Ground-state bootstrap of a soft mode with two components

On the whole of ℝ², with ħ = 1, H = ½(p_x² + p_y²) + V and
  V = −2(x² + y²) + 0.25(x² + y²)² + 0.25x²y² + 0.5(x² + y²)³ − 0.25(x + y) + 2(x³ − 3xy²).
Bound the ground energy E₀ on both sides.

Bounds, including derived ones, are rounded outwards (lower ones down, upper ones up). Widths, growth factors and percentages come from the printed numbers.

Expanded, V = 0.5x⁶ + 1.5x⁴y² + 1.5x²y⁴ + 0.5y⁶ + 0.25x⁴ + 0.75x²y² + 0.25y⁴ + 2x³ − 6xy² − 2x² − 2y² − 0.25x − 0.25y. The partial derivatives of V are
  V_x = 3x⁵ + 6x³y² + 3xy⁴ + x³ + 1.5xy² + 6x² − 6y² − 4x − 0.25
  V_y = 3x⁴y + 6x²y³ + 3y⁵ + 1.5x²y + y³ − 12xy − 4y − 0.25
Stationarity, ⟨[H, O]⟩ = 0, gives
  O = xp_x: ⟨p_x²⟩ = 3⟨x⁶⟩ + 6⟨x⁴y²⟩ + 3⟨x²y⁴⟩ + ⟨x⁴⟩ + 1.5⟨x²y²⟩ + 6⟨x³⟩ − 6⟨xy²⟩ − 4⟨x²⟩ − 0.25⟨x⟩
  O = yp_y: ⟨p_y²⟩ = 3⟨x⁴y²⟩ + 6⟨x²y⁴⟩ + 3⟨y⁶⟩ + 1.5⟨x²y²⟩ + ⟨y⁴⟩ − 12⟨xy²⟩ − 4⟨y²⟩ − 0.25⟨y⟩
  O = p_x: 3⟨x⁵⟩ + 6⟨x³y²⟩ + 3⟨xy⁴⟩ + ⟨x³⟩ + 1.5⟨xy²⟩ + 6⟨x²⟩ − 6⟨y²⟩ − 4⟨x⟩ − 0.25 = 0
  O = p_y: 3⟨x⁴y⟩ + 6⟨x²y³⟩ + 3⟨y⁵⟩ + 1.5⟨x²y⟩ + ⟨y³⟩ − 12⟨xy⟩ − 4⟨y⟩ − 0.25 = 0
So E₀ = ⟨ε⟩, with ε = 2x⁶ + 6x⁴y² + 6x²y⁴ + 2y⁶ + 0.75x⁴ + 2.25x²y² + 0.75y⁴ + 5x³ − 15xy² − 4x² − 4y² − 0.375x − 0.375y.

Every state has ⟨O†O⟩ ≥ 0, and the ground state also has ⟨O†[H, O]⟩ ≥ 0, as O cannot lower its energy. For O = ∂_x + W, with a polynomial W, these are ⟨P⟩ ≥ 0 and ⟨N⟩ ≥ 0, where
  P = xV_x + W² − W_x, N = ½V_xx − 2WV_x + 0.5|∇W|², and likewise in the other variables.

From below:
  O = ∂_x − 0.3 + 0.2x + 0.9x² − 0.6y² + 0.7x³ + 0.9xy²: P₁ = 3.49x⁶ + 7.26x⁴y² + 3.81x²y⁴ + 1.26x⁵ + 0.78x³y² − 1.08xy⁴ + 2.09x⁴ + 0.78x²y² + 0.36y⁴ + 5.94x³ − 6.78xy² − 6.6x² − 0.54y² − 2.17x − 0.11
  O = ∂_y − 0.4 + 0.2y + 0.2x² − 1.6xy + 0.2y² + 0.7x²y + 0.1xy² + 0.7y³: P₂ = 3.49x⁴y² + 0.14x³y³ + 6.99x²y⁴ + 0.14xy⁵ + 3.49y⁶ + 0.28x⁴y − 2.2x³y² + 0.24x²y³ − 2.2xy⁴ + 0.28y⁵ + 0.04x⁴ − 0.64x³y + 4.42x²y² − 0.6xy³ + 1.32y⁴ − 0.48x²y − 12.72xy² − 0.48y³ − 0.86x² + 1.08xy − 6.22y² + 1.6x − 0.81y − 0.04
  ε − 0.5P₁ − 0.5P₂ = 0.255x⁶ + 0.625x⁴y² − 0.07x³y³ + 0.6x²y⁴ − 0.07xy⁵ + 0.255y⁶ − 0.63x⁵ − 0.14x⁴y + 0.71x³y² − 0.12x²y³ + 1.64xy⁴ − 0.14y⁵ − 0.315x⁴ + 0.32x³y − 0.35x²y² + 0.3xy³ − 0.09y⁴ + 2.03x³ + 0.24x²y − 5.25xy² + 0.24y³ − 0.27x² − 0.54xy − 0.62y² − 0.09x + 0.03y + 0.075
This is −2.16 plus a sum of squares, whose exact Gram matrix has size 9.
Hence E₀ ≥ −2.16.

From above:
  O = ∂_x + 3.1x + 0.1y: N₃ = −18.6x⁶ − 0.6x⁵y − 37.2x⁴y² − 1.2x³y³ − 18.6x²y⁴ − 0.6xy⁵ + 1.3x⁴ − 0.2x³y − 0.3x²y² − 0.3xy³ + 1.5y⁴ − 37.2x³ − 1.2x²y + 37.2xy² + 1.2y³ + 26.3x² + 0.8xy + 0.75y² + 7.55x + 0.05y + 2.81
  O = ∂_y + 0.1x + 3.5y: N₄ = −0.6x⁵y − 21x⁴y² − 1.2x³y³ − 42x²y⁴ − 0.6xy⁵ − 21y⁶ + 1.5x⁴ − 0.3x³y − 1.5x²y² − 0.2xy³ + 0.5y⁴ + 2.4x²y + 84xy² + 0.75x² + 0.8xy + 29.5y² − 5.95x + 1.75y + 4.13
  −ε − 0.13N₃ − 0.12N₄ + 0.01V_x + 0.01V_y = 0.418x⁶ + 0.15x⁵y + 1.356x⁴y² + 0.3x³y³ + 1.458x²y⁴ + 0.15xy⁵ + 0.52y⁶ + 0.03x⁵ + 0.03x⁴y + 0.06x³y² + 0.06x²y³ + 0.03xy⁴ + 0.03y⁵ − 1.099x⁴ + 0.062x³y − 2.031x²y² + 0.063xy³ − 1.005y⁴ − 0.154x³ − 0.117x²y + 0.099xy² − 0.146y³ + 0.551x² − 0.32xy + 0.3025y² + 0.0675x + 0.1185y − 0.8659
This is −1.3 plus a sum of squares, whose exact Gram matrix has size 9.
Hence E₀ ≤ 1.3.

Give weight 1 to x and y and weight 3 to each momentum. Both conditions, for all O up to a total weight, and stationarity, for products of two such O, form a semidefinite program in the moments. Its least and greatest ⟨H⟩ bound E₀, and its duals are checked exactly. The width between the bounds is relative to the zero-point energy, E₀ − min V ≈ 4.62.

constraints | free moments | lower | upper | width | seconds
⟨V⟩ with position moments only | 27 | −5.0160 | none | — | 0.02
weight 3, without ⟨O†[H, O]⟩ ≥ 0 | 24 | −1.89 | none | — | 0.03
weight 3 (12 operators) | 33 | −1.89 | 0.95 | 0.61 | 0.07
weight 4 (21 operators) | 60 | −0.56 | 0.36 | 0.20 | 0.3
weight 5 (33 operators) | 94 | −0.437 | 0.13 | 0.12 | 1
weight 6 (51 operators) | 126 | −0.39412 | −0.04 | 0.077 | 5
weight 7 (75 operators) | 177 | −0.393464 | −0.39303 | 9.4×10⁻⁵ | 19
weight 8 (105 operators) | 240 | −0.39344938 | −0.3934453 | 8.8×10⁻⁷ | 69

Trial states give E₀ ≤ −0.26 (Hartree product) and E₀ ≤ −0.39344909 (44 oscillator states a variable). The bootstrap's upper bound passes the first at weight 7.

With constraints left out at weight 5, each bound's distance from the opposite end of the best interval, [−0.39344938, −0.39344909], grows by the factor in brackets:

restriction | lower | upper
momenta appear in no product | −0.57 (×4.1) | 0.76 (×2.2)
⟨O†O⟩ only without momenta | −3.29 (×67) | 0.25 (×1.2)
⟨O†O⟩ only to weight 4 | −0.463 (×1.6) | 0.20 (×1.1)
no O of weight 5 acts on x | −0.51 (×2.7) | 0.30 (×1.3)
no O of weight 5 acts on y | −0.54 (×3.4) | 0.27 (×1.3)

The same constraints bound other means. The further columns are uncertified.

mean of | certified at weight 5 | a loose optimum at weight 3, without ⟨O†[H, O]⟩ ≥ 0 | Hartree product state
x | [−0.8, 0.5] | 0.00059 | 0.50
y | [−0.7, 0.8] | 0.011 | 0.58
x² | [0.35, 0.97] | 0.80 | 0.38
y² | [0.21, 0.91] | 0.80 | 0.80
xy | [−0.33, 0.40] | −0.00023 | 0.29
x⁴ | [0.2, 1.5] | 1.02 | 0.29
p_x² | [0.9, 2.1] | 1.38 | 1.97

The covariance of x and y is in [−0.9, 1.1], which leaves its sign open. A Gaussian with variances 0.11 and 0.12, centred at (0.51, 0.89), gives E₀ ≤ 0.001, above the best upper bound by 8.5% of the zero-point energy. The harmonic approximation min V + ½Σω, with min V ≈ −5.016 and ω ≈ 4.92, 6.11, gives 0.499, which is provably too high.